Borromean windows of ABCD and its parts, in Morse wells

Particles move in the three-dimensional continuum at zero total momentum, with H = Σkᵢpᵢ² + gΣxᵢⱼ v(rᵢⱼ), p = −i∇ and v(r) = 2 exp(−2r) − exp(−r). Here k = ħ²/2m is 1/5 for A, 1/2 for B, 1 for C and 1/2 for D, and x is 1 for AB, 1.7 for AC, 0.85 for AD, 1.1 for BC, 1.4 for BD and 2.1 for CD. For ABC, ABD, ACD, BCD and ABCD, numbered as written, bound the critical g above which H has negative spectrum. Which can be bound while none of their parts is?

Bounds are rounded outwards (lower ones down, upper ones up), which can only narrow a proved window. The table's ratios come from the printed bounds, and are also rounded outwards.

Counting nodes at zero energy shows that p² + gv first binds at g₀ ∈ [2.3818, 2.3819]. So a pair binds at g₀(kᵢ + kⱼ)/x, which is in [1.667, 1.668] for AB, [1.681, 1.682] for AC, [1.961, 1.962] for AD, [3.247, 3.249] for BC, [1.701, 1.702] for BD and [1.701, 1.702] for CD.
If the kinetic energy T is at least Σaᵢⱼpᵢⱼ², with each pᵢⱼ conjugate to rᵢⱼ, then H ≥ 0 for g ≤ g₀ min(a/x). The naive shares (kᵢ + kⱼ)/(number of bodies − 1) drop each pair's overall motion, and Hall and Post's (kᵢ + kⱼ)(mᵢ + mⱼ)/Σm do not. Better still, take a simplex with squared edges Dᵢⱼ, put (Dⱼₗ − Dᵢₗ)/2Dᵢⱼ of each spectator's pₗ into pᵢⱼ, match T whenever pᵢ = −pⱼ and the rest vanish, and tune D until a is nearly proportional to x. Shares and their equations are exact rationals, used unrounded, and decimals of a/x are rounded down. In the other direction, a trial state has negative energy above g = ⟨T⟩/⟨−Σxv⟩.

ABC. For AB, AC and BC, the naive a/x = (7/20, 6/17, 15/22) gives 0.833, and Hall and Post's (0.6125, 9/17, 0.5113) gives 1.217. Edges D₁₂ = 31, D₁₃ = 41 and D₂₃ = 55 give p₁₂ = (p₁ − p₂)/2 + (7/31)p₃, p₁₃ = (p₁ − p₃)/2 + (12/41)p₂ and p₂₃ = (p₂ − p₃)/2 + (1/11)p₁. Matching needs
a₁₂ + 0.0430 a₁₃ + 0.1674 a₂₃ ≈ 0.7
0.0752 a₁₂ + a₁₃ + 0.3492 a₂₃ ≈ 1.2
0.5268 a₁₂ + 0.6283 a₁₃ + a₂₃ ≈ 1.5
so T ≈ 0.5567 p₁₂² + 0.9439 p₁₃² + 0.6136 p₂₃². Now a/x ≥ (0.5567, 0.5552, 0.5578), and nothing binds up to 1.322.

ABD. For AB, AD and BD, the naive a/x = (7/20, 7/17, 5/14) gives 0.833, and Hall and Post's (0.5444, 0.6405, 0.3174) gives only 0.755. Edges D₁₂ = 33, D₁₃ = 36 and D₂₃ = 41 give p₁₂ = (p₁ − p₂)/2 + (5/66)p₃, p₁₃ = (p₁ − p₃)/2 + (1/9)p₂ and p₂₃ = (p₂ − p₃)/2 + (3/82)p₁. Matching needs
a₁₂ + 0.1512 a₁₃ + 0.2148 a₂₃ ≈ 0.7
0.1800 a₁₂ + a₁₃ + 0.2879 a₂₃ ≈ 0.7
0.3315 a₁₂ + 0.3735 a₁₃ + a₂₃ ≈ 1
so T ≈ 0.4907 p₁₂² + 0.4152 p₁₃² + 0.6823 p₂₃². Now a/x ≥ (0.4906, 0.4885, 0.4873), and nothing binds up to 1.160.

ACD. For AC, AD and CD, the naive a/x = (6/17, 7/17, 5/14) gives 0.840, and Hall and Post's (9/17, 0.7205, 0.2678) gives only 0.637. Edges D₁₂ = 49, D₁₃ = 42 and D₂₃ = 57 give p₁₂ = (p₁ − p₂)/2 + (15/98)p₃, p₁₃ = (p₁ − p₃)/2 + (2/21)p₂ and p₂₃ = (p₂ − p₃)/2 − (7/114)p₁. Matching needs
a₁₂ + 0.1638 a₁₃ + 0.3152 a₂₃ ≈ 1.2
0.1204 a₁₂ + a₁₃ + 0.1924 a₂₃ ≈ 0.7
0.4265 a₁₂ + 0.3543 a₁₃ + a₂₃ ≈ 1.5
so T ≈ 0.8156 p₁₂² + 0.4080 p₁₃² + 1.008 p₂₃². Now a/x ≥ (0.4797, 0.4800, 0.4798), and nothing binds up to 1.142.

BCD. For BC, BD and CD, the naive a/x = (15/22, 5/14, 5/14) gives 0.850, and Hall and Post's (9/11, 4/7, 3/7) gives 1.020. Edges D₁₂ = 73, D₁₃ = 49 and D₂₃ = 61 give p₁₂ = (p₁ − p₂)/2 + (6/73)p₃, p₁₃ = (p₁ − p₃)/2 − (6/49)p₂ and p₂₃ = (p₂ − p₃)/2 − (12/61)p₁. Matching needs
a₁₂ + 0.3874 a₁₃ + 0.4854 a₂₃ ≈ 1.5
0.1746 a₁₂ + a₁₃ + 0.0920 a₂₃ ≈ 1
0.3389 a₁₂ + 0.1425 a₁₃ + a₂₃ ≈ 1.5
so T ≈ 0.6258 p₁₂² + 0.7826 p₁₃² + 1.176 p₂₃². Now a/x ≥ (0.5688, 0.5589, 0.5601), and nothing binds up to 1.331.

ABCD. For AB, AC, AD, BC, BD and CD, the naive a/x = (7/30, 4/17, 0.2745, 5/11, 5/21, 5/21) gives 0.555, and Hall and Post's (0.4900, 0.4235, 0.5764, 9/22, 2/7, 3/14) gives only 0.510. Edges D₁₂ = 52, D₁₃ = 66, D₁₄ = 50, D₂₃ = 85, D₂₄ = 63 and D₃₄ = 76 give p₁₂ = (p₁ − p₂)/2 + (19/104)p₃ + (1/8)p₄, p₁₃ = (p₁ − p₃)/2 + (1/4)p₂ + (13/66)p₄, p₁₄ = (p₁ − p₄)/2 + (11/100)p₂ + (1/10)p₃, p₂₃ = (p₂ − p₃)/2 + (7/85)p₁ + (13/170)p₄, p₂₄ = (p₂ − p₄)/2 − (1/63)p₁ − (1/14)p₃ and p₃₄ = (p₃ − p₄)/2 − (2/19)p₁ − (11/76)p₂. Matching needs
a₁₂ + (1/16) a₁₃ + 0.1521 a₁₄ + 0.1744 a₂₃ + 0.2661 a₂₄ + 0.0016 a₃₄ ≈ 0.7
0.1007 a₁₂ + a₁₃ + (4/25) a₁₄ + 0.3391 a₂₃ + 0.0031 a₂₄ + 0.3663 a₃₄ ≈ 1.2
(9/64) a₁₂ + 0.0918 a₁₃ + a₁₄ + (3.5×10⁻⁵) a₂₃ + 0.2344 a₂₄ + 0.1558 a₃₄ ≈ 0.7
0.4661 a₁₂ + (9/16) a₁₃ + 0.00010 a₁₄ + a₂₃ + (16/49) a₂₄ + 0.4157 a₃₄ ≈ 1.5
(25/64) a₁₂ + 0.0028 a₁₃ + 0.3721 a₁₄ + 0.1794 a₂₃ + a₂₄ + 0.1262 a₃₄ ≈ 1
0.0033 a₁₂ + 0.4858 a₁₃ + (9/25) a₁₄ + 0.3323 a₂₃ + (9/49) a₂₄ + a₃₄ ≈ 1.5
so T ≈ 0.3873 p₁₂² + 0.6617 p₁₃² + 0.3303 p₁₄² + 0.4308 p₂₃² + 0.5438 p₂₄² + 0.8154 p₃₄². Now a/x ≥ (0.3872, 0.3892, 0.3885, 0.3916, 0.3884, 0.3882), and nothing binds up to 0.922.

Sums of correlated Gaussians (their number and time in brackets) give upper bounds. The last column is the critical g relative to the g at which one of the cluster's pairs first binds, so it is at most 1.
cluster | critical g ≥ | ≤, small basis | ≤, large basis | ratio
ABC | 1.322 | 1.579 (8, 0.1 s) | 1.551 (32, 0.8 s) | [0.792, 0.931]
ABD | 1.160 | 1.411 (8, 0.1 s) | 1.390 (32, 0.9 s) | [0.695, 0.834]
ACD | 1.142 | 1.384 (8, 0.1 s) | 1.366 (32, 0.8 s) | [0.678, 0.813]
BCD | 1.331 | 1.595 (8, 0.1 s) | 1.567 (32, 0.8 s) | [0.782, 0.922]
ABCD | 0.922 | 1.187 (10, 0.3 s) | 1.168 (48, 3.8 s) | [0.552, 0.701]
ABC is bound with no bound part for 1.551 < g ≤ 1.667. ABD is bound with no bound part for 1.390 < g ≤ 1.667. ACD is bound with no bound part for 1.366 < g ≤ 1.681. BCD is bound with no bound part for 1.567 < g ≤ 1.701. ABCD has negative spectrum before any pair does, but ACD is only excluded up to 1.142, so which of them binds first is undecided.